A three-state model of the number of promoted electrons in H₂BCH₂⁻, bounded by hand

H₂BCH₂⁻ has the twofold axis z pointing from B to C, and its two ends twisted by τ from the planar (yz) form. It has B–H = 1.24 Å, B–C = 1.46 Å, C–H′ = 1.11 Å, ∠HBC = 122°, ∠H′CB = 124° and τ = 0°. Take the Coulomb Hamiltonian Ĥ of 8 electrons (8 more are frozen) in 8 orbitals: 1b₂² 5a₁² 2b₂² 1b₁² of Hartree–Fock (RHF) in aug-cc-pVDZ, and the lowest 4 of the 6 virtual combinations closest to the STO-3G space. A is the number of promoted electrons, the total occupation of the orbitals that RHF leaves empty.

Keep only the RHF determinant Φ and the normalized parts 1b₁² → 2b₁² of ĤΦ and 1b₂² → 3b₂² of ĤΦ. In that order, rounding defines a finite model. With rows separated by semicolons, the energy above Φ's, in 0.01 Eh, is
H = [0, 9, 6; 9, 77, 0; 6, 0, 167],
and A = 0.1B, with
B = [0, 0, 0; 0, 20, 0; 0, 0, 20].
Enclose ⟨B⟩ in the lowest eigenvector ψ of H, whose eigenvalue is E₀. Bounds are rounded outwards.

The bounds on s² and 2sΔ, and the second proof's energy U, are rounded up before they are used. Widths and the percentage come from the printed numbers.

Without its first row and column, H has Gershgorin discs that start at 77 and 167. By interlacing, its second eigenvalue is at least β = 77. The discs of B give 0 ≤ B ≤ 20. A trial vector with mean energy U and variance σ² is within an angle of ψ whose sine s obeys s² ≤ σ²/(σ² + (β − U)²). If B has mean b and variance Δ² in it, splitting ψ along and across it gives b − 2sΔ − s²(b − 0) ≤ ⟨B⟩ ≤ b + 2sΔ + s²(20 − b).

Φ itself has U = b = 0, σ² = 9² + 6² = 117 and Δ² = 0. So s² ≤ 117/(117 + 77²) ≈ 0.0194, 2sΔ ≤ 0, and ⟨B⟩ lies in [0.00, 0.39].

First-order perturbation theory gives (1, −9/77, −6/167), and 20 times that rounds to v = (20, −2, −1). Then v·v = 405, Hv = (−24, 26, −47) and Bv = (0, −40, −20), so U = −485/405 ≈ −1.19753, σ² = 3461/405 − U² ≈ 7.1116, b = 100/405 ≈ 0.247 and Δ² = 2000/405 − b² ≈ 4.877. So s² ≤ 7.1116/(7.1116 + 78.198²) ≈ 0.00117, 2sΔ ≤ 0.152, and ⟨B⟩ lies in [0.09, 0.43].

Correcting each entry but the first by its residual over H_ii − U gives (20, −2 − 23.6/78.2, −1 + 48.2/168.2), and 5 times that rounds to v = (100, −12, −4). Then v·v = 10160, Hv = (−132, −24, −68) and Bv = (0, −240, −80), so U = −12640/10160 ≈ −1.244094, σ² = 22624/10160 − U² ≈ 0.67900, b = 3200/10160 ≈ 0.315 and Δ² = 64000/10160 − b² ≈ 6.200. So s² ≤ 0.67900/(0.67900 + 78.244²) ≈ 0.000111, 2sΔ ≤ 0.0525, and ⟨B⟩ lies in [0.26, 0.37].

Correcting each entry but the first by its residual over H_ii − U gives (100, −12 + 38.9/78.2, −4 + 73/168.2), and 5 times that rounds to v = (500, −58, −18). Then v·v = 253688, Hv = (−630, 34, −6) and Bv = (0, −1160, −360), so U = −316864/253688 ≈ −1.24903030, σ² = 398092/253688 − U² ≈ 0.0091422, b = 73760/253688 ≈ 0.291 and Δ² = 1475200/253688 − b² ≈ 5.730. So s² ≤ 0.0091422/(0.0091422 + 78.249²) ≈ 1.50×10⁻⁶, 2sΔ ≤ 0.00587, and ⟨B⟩ lies in [0.284, 0.297].

A second proof needs no gap. If H + λB − L is positive, its mean in ψ gives λ⟨B⟩ ≥ L − E₀ ≥ L − U, with U = −1.24903 from the last v. Each L is just under the lowest eigenvalue of H + λB, found numerically, at the best of 12 round λ of each sign. For λ = 0.05 and L = −1.23501 that matrix is [1.23501, 9, 6; 9, 79.23501, 0; 6, 0, 169.23501]. Eliminating from the last row up, exactly but shown rounded, leaves [1.022288, 9; 9, 79.23501], and finally 1.022288 − 9²/79.23501 ≈ 1×10⁻⁵. All pivots are positive, so ⟨B⟩ ≥ (−1.23501 + 1.24903)/0.05 = 0.2804.

For λ = −0.05 and L = −1.2636 that matrix is [1.2636, 9, 6; 9, 77.2636, 0; 6, 0, 167.2636]. Eliminating from the last row up, exactly but shown rounded, leaves [1.048371, 9; 9, 77.2636], and finally 1.048371 − 9²/77.2636 ≈ 1×10⁻⁵. All pivots are positive, so ⟨B⟩ ≤ (−1.2636 + 1.24903)/(−0.05) = 0.2914.

The second proof's interval is 1.2 times narrower than the first proof's best. Together they put ⟨B⟩ in [0.284, 0.2914], and this model's ⟨A⟩ in [0.0284, 0.02914]. Diagonalization (uncertified) gives E₀ = −1.24912, a second eigenvalue of 78.0 against β = 77, and ⟨B⟩ = 0.286, of whose size the width is 2.6%. With all ¹A₁ states of these orbitals, ⟨A⟩ would be 0.05; the bounds cover neither the truncation nor the rounding.